Ground-state phase diagram of the hard-core lattice gas on the rectangular lattice

The infinite rectangular lattice consists of the integer points (x, y), with metric R² = x² + 2y². Each site has an occupation n = 0 or 1, and H = Σ V nᵢnⱼ − Σ μ nᵢ, counting each pair once, with couplings labelled by symmetry class. No two particles may form a pair of class 1.

class | R² | example | pairs per site
1 | 1 | (0,0) to (1,0) | 1
2 | 2 | (0,0) to (0,1) | 1
4 | 4 | (0,0) to (2,0) | 1

Bound the ground-state energy per site, E₀, for all real V₂, V₄ and μ.

With spatial averages θ = ⟨n⟩ and P = ⟨nᵢnⱼ⟩, the energy per site is E = −μθ + V₂P₂ + V₄P₄. An inequality that holds in every state of a small cluster can be averaged over all the cluster's symmetry images. That makes it a linear constraint on these moments in any configuration, periodic or not. Below, a, b, c, … are the values on a cluster's sites, in order, and brackets give the classes of their pairs.

On the pair a (0,0), b (0,1) [in class 2], L₁ = ⟨b(1−a)⟩ = θ − P₂ ≥ 0.
On (0,0), (2,0) [in class 4], L₂ = ⟨b(1−a)⟩ = θ − P₄ ≥ 0.
On the straight row a (0,0), b (1,0), c (2,0) [ab, bc excluded; ac in class 4], the integer N = a+b+c has ⟨N⟩ = 3θ and ⟨N²⟩ = 3θ + 2P₄, so (N−1)(N−2) ≥ 0 gives L₃ = 1 − 3θ + P₄ ≥ 0.

These, with the obvious P₂ ≥ 0 and P₄ ≥ 0, enclose a polytope with 5 vertices. As E is linear, its least value at a vertex bounds E₀ from below.

vertex | k with Lₖ = 0 | θ | P₂ | P₄ | E
I | 1, 2 | 0 | 0 | 0 | 0
II | 1, 2, 3 | 1/2 | 1/2 | 1/2 | (V₂ + V₄ − μ)/2
III | 2, 3 | 1/2 | 0 | 1/2 | (V₄ − μ)/2
IV | 1, 3 | 1/3 | 1/3 | 0 | (V₂ − μ)/3
V | 3 | 1/3 | 0 | 0 | −μ/3

Periodic structures realize these:
I: the empty lattice.
II: particles only where x ≡ 0 mod 2 (2-site cell).
III: particles only where x + y ≡ 0 mod 2 (2-site cell).
IV: particles only where x ≡ 0 mod 3 (3-site cell).
V: particles only where x − y ≡ 0 mod 3 (3-site cell).

As all 5 are realized, the bound is always exact. A realized vertex is a ground state wherever no adjacent vertex (in brackets) is lower:
I: V₂ + V₄ ≥ μ (II), V₄ ≥ μ (III), V₂ ≥ μ (IV), μ ≤ 0 (V).
II: μ ≥ V₂ + V₄ (I), V₂ ≤ 0 (III), μ ≥ V₂ + 3V₄ (IV).
III: μ ≥ V₄ (I), V₂ ≥ 0 (II), μ ≥ 3V₄ (V).
IV: μ ≥ V₂ (I), V₂ + 3V₄ ≥ μ (II), V₂ ≤ 0 (V).
V: μ ≥ 0 (I), 3V₄ ≥ μ (III), V₂ ≥ 0 (IV).

The last table starts from the box in which each moment has its own range, and admits the Lₖ by cluster size. It counts the region's vertices and those that a structure realizes. The searches whose results were kept took under 0.01 s, with candidate clusters and inequalities already listed.

inequalities | vertices | realized | relative volume
none | 8 | 1 | 43.2
up to 2 sites | 5 | 1 | 14.4
up to 3 sites | 5 | 5 | 1.00